A Landau-level droplet of five spin-polarized fermions at L = 18 with second-level Coulomb repulsion: bounds from smaller clusters

Five spin-polarized fermions in the plane are restricted to one Landau level, with orbitals of angular momentum 0, 1, 2, … and total angular momentum L = 18, which leaves 18 states. A pair of relative angular momentum m (odd) has the energy V_m = [(2m − 1)!!/(2m)!!] (8m − 3)(8m − 11)/[16(2m − 1)(2m − 3)], which is 1/r in the n = 1 level, scaled. Bound the least interaction energy E.

Bounds are rounded outwards (lower ones down, upper ones up), the certificate's constant down, and the first term of each S(x) up. Gaps come from the printed numbers.

The energy is Σ V_m n_m, where n_m ≥ 0 is the mean number of pairs with that m, so conditions on the n_m bound it from below. The m of the 10 pairs sum to 5/2 times the part of L that isn't in the centre of mass, so Σ m n_m ≤ 5·18/2 = 45, a mean m ≤ 9/2. The optimum, on the convex hull of V_m, is n₃ = 2.5 and n₅ = 7.5, with V₃ = 91/256 and V₅ = 1073/4096, so E ≥ 2.5·(91/256) + 7.5·(1073/4096) → 2.853.

The guiding-centre structure factor at wave number √x is a mean square. Averaged over directions, that says S(x) = 2.5 exp(x/2) + Σ n_m L_m(x) ≥ 0, with Laguerre's L_m. With the first term rounded up, that optimum has S(0.7) ≈ 3.55 + 2.5·(−0.422) + 7.5·(−0.573) ≈ −1.8. Imposing it at 19 points up to x = 5 gives 2.991, at n₁ ≈ 2.20, n₅ ≈ 5.91 and n₇ ≈ 1.89 (rounded afterwards). The rounded certificate is V_m ≥ 0.46648 − 0.029 m + 0.104 L_m(0.7) for m = 1, 3, …, 17, so E ≥ 10·0.46648 − 0.029·45 − 0.104·3.55 ≥ 2.990. The unrounded certificate, which isn't printed, proves the stronger 2.991.

Clusters give another bound. Let e_k(M) be the least energy of k particles with angular momentum M. Any k of the five have the same energy per pair as the whole, and a mean internal M ≤ 18(k − 1)/4, so the lower convex hull of e_k over all M ≤ 18 bounds that energy. Only M near the mean are listed, but the hull also takes in the others, bounded by diagonalization or by the hull for k − 1.
k = 3, mean M ≤ 9: for M = 4 to 14, e₃ ≥ 1.3212, 1.1699, 1.0775, 1.0704, 0.9849, 0.8801, 0.8801, 0.8495, 0.7437, 0.7437, 0.7316. The hull rests on M = 9, so E ≥ (10/3)·0.8801 ≥ 2.933.
k = 4, mean M ≤ 27/2: for M = 9 to 18, e₄ ≥ 2.2028, 2.099, 2.099, 1.9828, 1.8956, 1.8069, 1.8069, 1.7238, 1.6782, 1.5858. The hull rests on M = 10 and 14, so E ≥ (10/6)·[(1/8)·2.099 + (7/8)·1.8069] ≥ 3.072.

From above, the best single configuration, in the orbitals 0, 3, 4, 5, 6, has n₁, n₃, …, n₁₅ ≈ 2.63, 3.05, 1.33, 1.34, 1.19, 0.45, 0, 0 and, from all its unrounded n_m, E ≤ 3.268. Diagonalization gives 2.13, 3.04, 1.98, 1.41, 1.02, 0.36, 0.06, 0.003 and E ≤ 3.172.
bound | largest matrix | E ≥ | gap/3.172 | time
pairs | 1 | 2.853 | 10% | –
pairs and S(x) | 1 | 2.991 | 5.7% | 2 ms
k = 3 | 16 | 2.933 | 7.5% | 10 ms
k = 4 | 34 | 3.072 | 3.2% | 10 ms

For L = 15 to 20, the best of these methods, rerun at each L, put E in [3.346, 3.384], [3.254, 3.376], [3.163, 3.298], [3.072, 3.172], [2.988, 3.087], [2.919, 2.994].